A local average in the hard-core lattice gas on a two-dimensional net with coordination 5

The infinite net has sites A, B, C and D in each cell (x,y). The bonds are A–B, A–C, A–C(0,−1), A–D, A–D(0,−1), B–C(1,0), B–C(1,−1), B–D, B–D(0,−1), C–D and their translates, where a bare letter means cell 0. Each site holds n = 0 or 1 particles. The Boltzmann weight has a factor (1 − nᵢnⱼ) for each bond. Bound ⟨nᵢ⟩ on site A, averaged over the lattice's symmetries, in any periodic Gibbs state.

Bounds are rounded outwards (lower ones down, upper ones up), and the gaps between them come from the printed numbers.

Averaging over lattice symmetries keeps a state Gibbs. In a Gibbs state any finite set of free sites has Boltzmann probabilities given its boundary (the Dobrushin–Lanford–Ruelle equations), but the boundary's distribution is unknown. So any quantity's average lies between its least and greatest conditional mean, and terms that average to zero by symmetry may be added to it first. The tables give these conditional means, with one boundary state for each distinct row of means, and in each ⟨X⟩ is the wanted average. Boundary states that break an exclusion, or leave the free sites no allowed state, cannot occur and are left out.

Let site 0 = A be free, with the boundary 1 = B, 2 = C, 3 = C(0,−1), 4 = D, 5 = D(0,−1). Take X = n₀ and Y = (n₄ + n₅)/2. By symmetry ⟨X⟩ = ⟨Y⟩.
boundary | odds 0:1 | X | Y | X − (X − Y) | X − (1/3)(X − Y)
00000 | 1:1 | 1/2 | 0 | 0 | 1/3
00001 | 1:0 | 0 | 1/2 | 0.500 | 0.167
00011 | 1:0 | 0 | 1 | 1.000 | 1/3
00100 | 1:0 | 0 | 0 | 0 | 0
X − (X − Y) is least at 00000 and 00100, so ⟨X⟩ ≥ 0. X − (1/3)(X − Y) is greatest at 00000 and 00011, so ⟨X⟩ ≤ 1/3.

Let sites 0 = A and 1 = B be free, with the boundary 2 = C, 3 = C(0,−1), 4 = D, 5 = D(0,−1), 6 = C(1,0), 7 = C(1,−1). Take X = n₀, Y = (n₄ + n₅)/2, V = (n₂ + n₃)/2 and W = (n₆ + n₇)/2. By symmetry ⟨X⟩ = ⟨Y⟩ and ⟨V⟩ = ⟨W⟩.
boundary | odds 00:01:10 | X | Y | V | W | X − (X − Y) | X − (1/4)(X − Y) + (1/4)(V − W)
000000 | 1:1:1 | 1/3 | 0 | 0 | 0 | 0 | 1/4
000001 | 1:0:1 | 1/2 | 0 | 0 | 1/2 | 0 | 1/4
000011 | 1:0:1 | 1/2 | 0 | 0 | 1 | 0 | 0.125
000100 | 1:0:0 | 0 | 1/2 | 0 | 0 | 0.500 | 0.125
000101 | 1:0:0 | 0 | 1/2 | 0 | 1/2 | 0.500 | 0
000111 | 1:0:0 | 0 | 1/2 | 0 | 1 | 0.500 | −0.125
001100 | 1:0:0 | 0 | 1 | 0 | 0 | 1.000 | 1/4
001101 | 1:0:0 | 0 | 1 | 0 | 1/2 | 1.000 | 0.125
001111 | 1:0:0 | 0 | 1 | 0 | 1 | 1.000 | 0
010000 | 1:1:0 | 0 | 0 | 1/2 | 0 | 0 | 0.125
010001 | 1:0:0 | 0 | 0 | 1/2 | 1/2 | 0 | 0
010011 | 1:0:0 | 0 | 0 | 1/2 | 1 | 0 | −0.125
011000 | 1:0:0 | 0 | 1/2 | 1/2 | 0 | 0.500 | 1/4
011001 | 1:0:0 | 0 | 1/2 | 1/2 | 1/2 | 0.500 | 0.125
011011 | 1:0:0 | 0 | 1/2 | 1/2 | 1 | 0.500 | 0
110000 | 1:1:0 | 0 | 0 | 1 | 0 | 0 | 1/4
110001 | 1:0:0 | 0 | 0 | 1 | 1/2 | 0 | 0.125
110011 | 1:0:0 | 0 | 0 | 1 | 1 | 0 | 0
X − (X − Y) is least at 000000, 000001 and seven other rows, so ⟨X⟩ ≥ 0. X − (1/4)(X − Y) + (1/4)(V − W) is greatest at 000000, 000001 and three other rows, so ⟨X⟩ ≤ 1/4.

Using every such identity gives a linear program for the boundary states' probabilities. Each row below adds one set of free sites, which replaces any that it contains. Gaps are relative to |⟨nᵢ⟩|, which is 0.168 at the last row's midpoint.
region added | unknowns | ⟨nᵢ⟩ ≥ | ⟨nᵢ⟩ ≤ | gap | time
each single site | 22 | 0.062 | 0.286 | 133% | 0.01 s
D(0,−1), A | 28 | 0.062 | 0.251 | 113% | 0.01 s
A, B | 36 | 0.111 | 0.206 | 57% | 0.01 s
C(0,−1), A | 78 | 0.138 | 0.188 | 30% | 0.03 s
A, D, A(0,1) | 93 | 0.154 | 0.186 | 19% | 0.04 s
D(0,−1), A, B | 78 | 0.158 | 0.180 | 13% | 0.03 s
D(0,−1), A, D, A(0,1) | 103 | 0.158 | 0.178 | 12% | 0.03 s
A, B, D, A(0,1), B(0,1) | 139 | 0.161 | 0.173 | 7.1% | 0.03 s
D(0,−1), A, B, D, A(0,1), B(0,1) | 192 | 0.1612 | 0.1709 | 5.8% | 0.06 s
A, C, D, A(0,1), C(0,1), D(0,1), A(0,2) | 144 | 0.1650 | 0.1708 | 3.5% | 0.04 s

In row 10, the range is [0.0000, 0.5001] from one region and its own symmetries alone, [0.1299, 0.1945] with identities between single sites and [0.1649, 0.1717] with those between pairs. The largest shifts, in total variation, that each neighbour alone can cause in a site's distribution sum to as much as 5×1/2 = 2.50, so Dobrushin's criterion does not apply. With an added weight w^(nᵢ) for each site, row 10 gives [0.1572, 0.1621] at w = 4/5, [0.1605, 0.1657] at w = 7/8, [0.1693, 0.1757] at w = 8/7 and [0.1719, 0.1788] at w = 5/4.